Ground-state bootstrap of coupled anharmonic modes

On the whole of ℝ³, with ħ = 1, H = ½(p_x² + p_y² + p_z²) + V and
  V = x² + x⁴ + 0.25y⁴ + z⁴ + 0.25x²y + 0.5xyz.
Bound the ground energy E₀ on both sides.

Bounds, including derived ones, are rounded outwards (lower ones down, upper ones up). Widths and growth factors come from the printed numbers, and keep two significant digits.

The ground state is invariant under (x, z) → (−x, −z). The partial derivatives of V are
  V_x = 4x³ + 0.5xy + 0.5yz + 2x
  V_y = y³ + 0.25x² + 0.5xz
  V_z = 4z³ + 0.5xy
Stationarity, ⟨[H, O]⟩ = 0, gives
  O = xp_x: ⟨p_x²⟩ = 4⟨x⁴⟩ + 0.5⟨x²y⟩ + 0.5⟨xyz⟩ + 2⟨x²⟩
  O = yp_y: ⟨p_y²⟩ = ⟨y⁴⟩ + 0.25⟨x²y⟩ + 0.5⟨xyz⟩
  O = zp_z: ⟨p_z²⟩ = 4⟨z⁴⟩ + 0.5⟨xyz⟩
  O = p_y: ⟨y³⟩ + 0.25⟨x²⟩ + 0.5⟨xz⟩ = 0
  O = xp_z − zp_x: −4⟨x³z⟩ + 4⟨xz³⟩ + 0.5⟨x²y⟩ − 0.5⟨xyz⟩ − 0.5⟨yz²⟩ − 2⟨xz⟩ = 0
So E₀ = ⟨ε⟩, with ε = 3x⁴ + 0.75y⁴ + 3z⁴ + 0.625x²y + 1.25xyz + 2x².

Every state has ⟨O†O⟩ ≥ 0, and the ground state also has ⟨O†[H, O]⟩ ≥ 0, as O cannot lower its energy. For O = ∂_x + W, with a polynomial W, these are ⟨P⟩ ≥ 0 and ⟨N⟩ ≥ 0, where
  P = xV_x + W² − W_x, N = ½V_xx − 2WV_x + 0.5|∇W|², and likewise in the other variables.

From below:
  O = ∂_x + 1.8x + 0.1yz: P₁ = 4x⁴ + 0.01y²z² + 0.5x²y + 0.86xyz + 5.24x² − 1.8
  O = ∂_y + 0.8y + 0.3x² + 0.1xz: P₂ = 0.09x⁴ + 0.06x³z + 0.01x²z² + y⁴ + 0.73x²y + 0.66xyz + 0.64y² − 0.8
  O = ∂_z + 1.3z + 0.1xy: P₃ = 0.01x²y² + 4z⁴ + 0.76xyz + 1.69z² − 1.3
  ε − 0.5P₁ − 0.5P₂ − 0.5P₃ = 0.955x⁴ − 0.03x³z − 0.005x²y² − 0.005x²z² + 0.25y⁴ − 0.005y²z² + z⁴ + 0.01x²y + 0.11xyz − 0.62x² − 0.32y² − 0.845z² + 1.95
This equals 1.5 + Σ vᵀGv, where the positive pivots of G's Gaussian elimination show that it is a sum of squares:
  v = (z², y², xz, x², 1), G = [1, −0.034, 0, −0.01, −0.4225; −0.034, 0.25, 0.0013, −0.008, −0.16; 0, 0.0013, 0.015, −0.015, 0; −0.01, −0.008, −0.015, 0.955, −0.3385; −0.4225, −0.16, 0, −0.3385, 0.45], pivots ≈ 1.0, 0.25, 0.015, 0.94, 0.021
  v = (yz, xy, x), G = [0.063, −0.0013, 0.055; −0.0013, 0.011, 0.005; 0.055, 0.005, 0.057], pivots ≈ 0.063, 0.011, 0.0056
Hence E₀ ≥ 1.5.

From above:
  O = ∂_x + 2.7x: N₄ = −21.6x⁴ − 2.7x²y − 2.7xyz − 4.8x² + 0.25y + 4.645
  O = ∂_y + 1.8y: N₅ = −3.6y⁴ − 0.9x²y − 1.8xyz + 1.5y² + 1.62
  O = ∂_z + 2.8z: N₆ = −22.4z⁴ − 2.8xyz + 6z² + 3.92
  −ε − 0.2N₄ − 0.3N₅ − 0.2N₆ = 1.32x⁴ + 0.33y⁴ + 1.48z⁴ + 0.185x²y + 0.39xyz − 1.04x² − 0.45y² − 1.2z² − 0.05y − 2.199
This equals −3 + vᵀGv:
  v = (z², y², xz, x², y, 1), G = [1.48, 0, 0, −0.19, 0, −0.6; 0, 0.33, 0, 0, 0, −0.29; 0, 0, 0.38, 0, 0.195, 0; −0.19, 0, 0, 1.32, 0.0925, −0.52; 0, 0, 0.195, 0.0925, 0.13, −0.025; −0.6, −0.29, 0, −0.52, −0.025, 0.801], pivots ≈ 1.5, 0.33, 0.38, 1.3, 0.023, 0.014
Hence E₀ ≤ 3.

Give weight 1 to x, y and z and weight 2 to each momentum. Both conditions, for all O up to a total weight, and stationarity, for products of two such O, form a semidefinite program in the moments. Its least and greatest ⟨H⟩ bound E₀, and its duals are checked exactly. The width between the bounds is relative to the zero-point energy, E₀ − min V ≈ 2.01.

constraints | free moments | lower | upper | width | seconds
⟨V⟩ with position moments only | 18 | −0.0001 | none | — | 0.03
weight 2, without ⟨O†[H, O]⟩ ≥ 0 | 16 | 1.56 | none | — | 0.04
weight 2 (13 operators) | 24 | 1.56 | 2.84 | 0.64 | 0.06
weight 3 (32 operators) | 68 | 2.0073 | 2.062 | 0.027 | 0.4
weight 4 (71 operators) | 135 | 2.011534 | 2.01237 | 4.2×10⁻⁴ | 4
weight 5 (140 operators) | 274 | 2.01155639 | 2.0115578 | 7.0×10⁻⁷ | 47

Trial states give E₀ ≤ 2.0137 (Hartree product) and E₀ ≤ 2.01155650 (24 oscillator states a variable). The bootstrap's upper bound passes the first at weight 4.

With constraints left out at weight 3, each bound's distance from the opposite end of the best interval, [2.01155639, 2.01155650], grows by the factor in brackets:

restriction | lower | upper
momenta appear in no product | 2.000 (×2.7) | 2.76 (×15)
no O above weight 2 mixes three variables | 2.0073 (×1.0) | 2.063 (×1.0)
⟨O†[H, O]⟩ ≥ 0 only to weight 2, stationarity kept | 1.56 (×110) | 2.84 (×16)
no O of weight 3 acts on x | 1.88 (×31) | 2.29 (×5.5)
no O of weight 3 acts on z | 1.81 (×47) | 2.37 (×7.1)

The same constraints bound other means. The further columns are uncertified.

mean of | certified at weight 3 | a loose optimum at weight 2, without ⟨O†[H, O]⟩ ≥ 0 | Hartree product state
y | [−0.070, −0.032] | −0.038 | −0.049
x² | [0.2303, 0.2368] | 0.2852 | 0.23
y² | [0.439, 0.471] | 0.64 | 0.46
z² | [0.275, 0.294] | 0.40 | 0.29
x²y² | [0.102, 0.123] | 0.18 | 0.11
y²z² | [0.121, 0.158] | 0.25 | 0.13
xz | [−0.0030, 0.0059] | 0.0015 | 0 within 10⁻⁴
x⁴ | [0.1532, 0.1600] | 0.08141 | 0.15
p_x² | [1.073, 1.092] | 0.88 | 1.08

The loose optimum has ⟨x⁴⟩/⟨x²⟩² = 1.00, as if |x| took a single value, while the true ratio is in [2.73, 3.02]. O = 0.03x + z − 0.09xy − 0.01yz has zero mean, ⟨O[H, O]⟩ ≤ 0.5042 and ⟨O²⟩ ≥ 0.2779, so E₁ − E₀ ≤ 1.815 (diagonalization gives 1.084). The variance of x is at least 0.23, so the dipole sum rule makes its polarizability at least 4 × 0.23² ≥ 0.211.